The ground-state spin of Fe₁₅ as a triangle between two hexagons

All 15 sites are Fe³⁺ (s = 5/2). H = Σ J Sᵢ·Sⱼ over 24 bonds (model values, cm⁻¹):
J = 60 on 1–2, 3–4, 5–6, 7–8, 9–10, 11–12
J = 40 on 2–13, 4–14, 6–15, 8–13, 10–14, 12–15
J = 10 on 1–3, 1–5, 1–6, 2–3, 3–5, 4–5, 7–9, 7–11, 7–12, 8–9, 9–11, 10–11
Without diagonalizing, which total spin from 1/2 to 75/2 has the least energy E(S)? M is the total Sᶻ.

Bounds are rounded outwards (lower ones down, upper ones up). Differences and the percentage come from the printed bounds.

Lieb–Mattis fails on the loop 1–2–3–1, with its 3 antiferromagnetic bonds. A best collinear state turns 2, 4, 6, 8, 10, 12 down and frustrates 1–3, 1–5, 3–5, 7–9, 7–11, 9–11, for an energy −4500 + 2×375 = −3750 and |M| = 15/2. Others tie with it at |M| = 5/2. A matrix-product state certifies E(1/2) ≤ −4509.6. Any sector with a lower bound above that is out.

Split H − 196M into solvable pieces, whose minima add up to a lower bound. S(A) sums the spins on the sites A, and a ⊗ b → c gives the sizes of two spins and of their sum. M′ is a piece's own M:
  32 S₁·S₂ − 63M′ is least at 5/2 ⊗ 5/2 → 1: 32×(−7.75) − 63×1 = −311; likewise S₃·S₄, S₅·S₆, S₇·S₈, S₉·S₁₀ and S₁₁·S₁₂
  18 S₂·S₁₃ − 35M′ is least at 5/2 ⊗ 5/2 → 1: 18×(−7.75) − 35×1 = −174.5; likewise S₄·S₁₄, S₆·S₁₅, S₈·S₁₃, S₁₀·S₁₄ and S₁₂·S₁₅
  18 S₂·S(1,13) − 63M′ is least at 5/2 ⊗ 5 → 5/2: 18×(−15) − 63×(5/2) = −427.5; likewise S₄·S(3,14), S₆·S(5,15), S₈·S(7,13), S₁₀·S(9,14) and S₁₂·S(11,15)
  4 S₁₃·S(2,8) is least at 5/2 ⊗ 5 → 5/2: 4×(−15) = −60; likewise S₁₄·S(4,10) and S₁₅·S(6,12)
  5 S(1,2,3)² − 35M′ is least at spin 5/2: 5×8.75 − 35×(5/2) = −43.75; likewise S(1,5,6)², S(3,4,5)², S(7,8,9)², S(7,11,12)² and S(9,10,11)²
Bonds in several pieces get their full J: 32 + 18 + 10 = 60 on 1–2; 2×18 + 4 = 40 on 2–13 (and bonds equivalent by symmetry). The pieces' fields total 2×63 + 2×35 = 196 on every site. Subtract the squares' s(s+1) terms, 787.5. The sum is −6×311 − 6×174.5 − 6×427.5 − 3×60 − 6×43.75 − 787.5 = −6708, so at M = S, E(S) ≥ −6708 + 196S. That reaches −4509.6 at S ≈ 11.22, and excludes S ≥ 23/2.

A moment bound minimizes ⟨H⟩ requiring only ⟨O†O⟩ ≥ 0 for spin polynomials O of a given degree (at degree 3, scalars and vectors on connected sites), and that S² acts as S(S+1) in the moments used. Optimality adds two facts about a sector's lowest state: ⟨[H, Sᵢ·Sⱼ×Sₖ]⟩ = 0, and ⟨[O, [H, O]]⟩ ≥ 0 for O = Σ c Sᵢ·Sⱼ. Certified bounds on E(S) (costs are for S = 1/2), with a dash where one wasn't run:
S | multiplets | degree 1 (19 moments, <0.1 s) ≥ | degree 2 (962, 2 s) ≥ | + optimality (962, 6 s) ≥ | + degree 3 (3244, 20 s) ≥ | trial ≤
1/2 | 6.1×10⁸ | −5286.8 | −4527.2 | −4524.5 | −4514.8 | −4509.6
3/2 | 1.2×10⁹ | −5290.0 | −4525.7 | −4523.0 | −4513.1 | −4505.3
5/2 | 1.7×10⁹ | −5292.8 | −4522.5 | −4519.8 | −4509.7 | −4498.6
7/2 | 2.1×10⁹ | −5293.8 | −4517.3 | −4514.6 | −4504.4 | –
9/2 | 2.3×10⁹ | −5292.2 | −4509.5 | −4506.8 | – | –
11/2 | 2.5×10⁹ | −5287.3 | −4498.5 | – | – | –
13/2 | 2.5×10⁹ | −5278.6 | −4483.8 | – | – | –
15/2 | 2.5×10⁹ | −5265.6 | −4463.7 | – | – | –
17/2 | 2.3×10⁹ | −5237.9 | −4354.8 | – | – | –
19/2 | 2.1×10⁹ | −5122.1 | −4225.6 | – | – | –
21/2 | 1.8×10⁹ | −4994.1 | −4082.5 | – | – | –
The spins not listed are already excluded.

Degree 1 removes none; degree 2 removes S = 9/2 to 21/2; optimality removes none; degree 3 removes S = 7/2. E(1/2) is enclosed to 5.2 cm⁻¹ (0.12% of 4509.6). The bounds don't decide among S = 1/2, 3/2 and 5/2. The trial energy for S = 3/2 is 4.3 cm⁻¹ above that for 1/2, and E(3/2) is enclosed to 7.8.

Uncertified, symmetrized ⟨Sᵢ·Sⱼ⟩ at S = 1/2 in the last relaxation (trial state in brackets), for one bond of each symmetry class: −7.77 (−7.79) on 1–2, −2.71 (−2.71) on 1–3, 1.64 (1.72) on 1–6, −6.89 (−6.86) on 2–13.